Particular solutions in a notched hexagon

The vertices are A(0, 0), B(5, 0), C(7, 1), D(10, 1), E(9, 3) and F(1, 1), anticlockwise. Enclose the lowest eigenvalues of the continuum −∇² with hard walls.

Bounds are rounded outwards (lower ones down, upper ones up), and the relative error ε is rounded up.

In polar coordinates about a corner, with θ = 0 on the next side and continuous across the polygon, write [ν] = J_ν(1.88r) sin νθ. If ν is a multiple of 180°/angle, this vanishes on both adjacent sides. The sum u of the terms below solves −∇²u = 1.88²u exactly, and is fitted to be small on the walls. Every fit starts from an accurate finite-element estimate of the level.

corner | angle | terms | r, θ at (5, 1) | value there
A | 45° | 0.58[4] | 5.099, 11.3° | −0.109
B | 153.43° | 2.01[1.173] + 0.15[2.346] + 0.52[3.519] + 0.12[4.693] | 1.000, 63.4° | 1.069
C | 206.57° | 0.27[0.871] + 0.04[1.743] + 0.07[2.614] − 0.01[4.357] | 2.000, 180.0° | 0.013
D | 63.43° | 0.32[2.838] | 5.000, 63.4° | 0
E | 102.53° | 0.01[1.756] − 0.18[3.511] | 4.472, 12.5° | 0.035
F | 149.04° | −0.01[1.208] + 0.05[2.416] + 0.25[3.623] | 4.000, 135.0° | −0.012

side | u at its midpoint, corner by corner | proved bound on its size along the side
AB | 0.008 + 0.025 − 0.007 − 0.015 = 0.011 | 0.021
BC | 0.0109 + 0.0318 + 0.0152 − 0.0608 = −0.0029 | 0.018
CD | −0.0527 + 0.0264 + 0.0412 − 0.0040 = 0.0109 | 0.019
DE | 0.0470 − 0.0024 − 0.0213 − 0.0208 = 0.0025 | 0.017
EF | −0.116 + 0.137 − 0.026 + 0.002 = −0.003 | 0.028
FA | 0.0178 − 0.0093 − 0.0086 + 0.0015 = 0.0014 | 0.016

On the disc of radius 0.85 about (5, 1), the angular mean of u is 0.996 J₀(1.88r), whose square integrates to 0.996²π×0.85²(J₀² + J₁²), with J₀ = 0.457 and J₁ = 0.570 at the rim. So ‖u‖ ≥ 1.09. Then ε = (wall maximum)√area/‖u‖ ≤ 0.028√14.5/1.09 ≤ 0.098, and Moler–Payne puts a level between 1.88²/(1 ± ε), in [3.21, 3.92]. It is λ₁, since finite elements prove λ₂ ≥ 4.16. Longer sums, with the wavenumber refitted, give:

terms | relative error ε | lower | upper | time
24 | 0.027 | 3.43 | 3.63 | 0.5 s
32 | 0.0020 | 3.524 | 3.539 | 0.7 s
40 | 0.00046 | 3.5302 | 3.5336 | 0.8 s
48 | 0.00016 | 3.5313 | 3.5325 | 0.9 s

With one corner left out and all 40 terms placed at the others, ε is 0.091 without B (ν = 1.173), 0.088 without C (ν = 0.871), 0.0042 without E (ν = 1.756), 0.0020 without F (ν = 1.208), 0.00042 without A (ν = 4) and 0.00042 without D (ν = 2.838).

Higher levels are enclosed in the same way, and numbered by finite-element bounds on their neighbours.

level | the one before ≤ | the next ≥ | ε, 48 terms | enclosure
2 | 3.54 | 5.01 | 0.00056 | 4.2096 to 4.2144
3 | 4.22 | 6.14 | 0.00071 | 5.0706 to 5.0779
4 | 5.08 | 7.34 | 0.011 | 6.17 to 6.32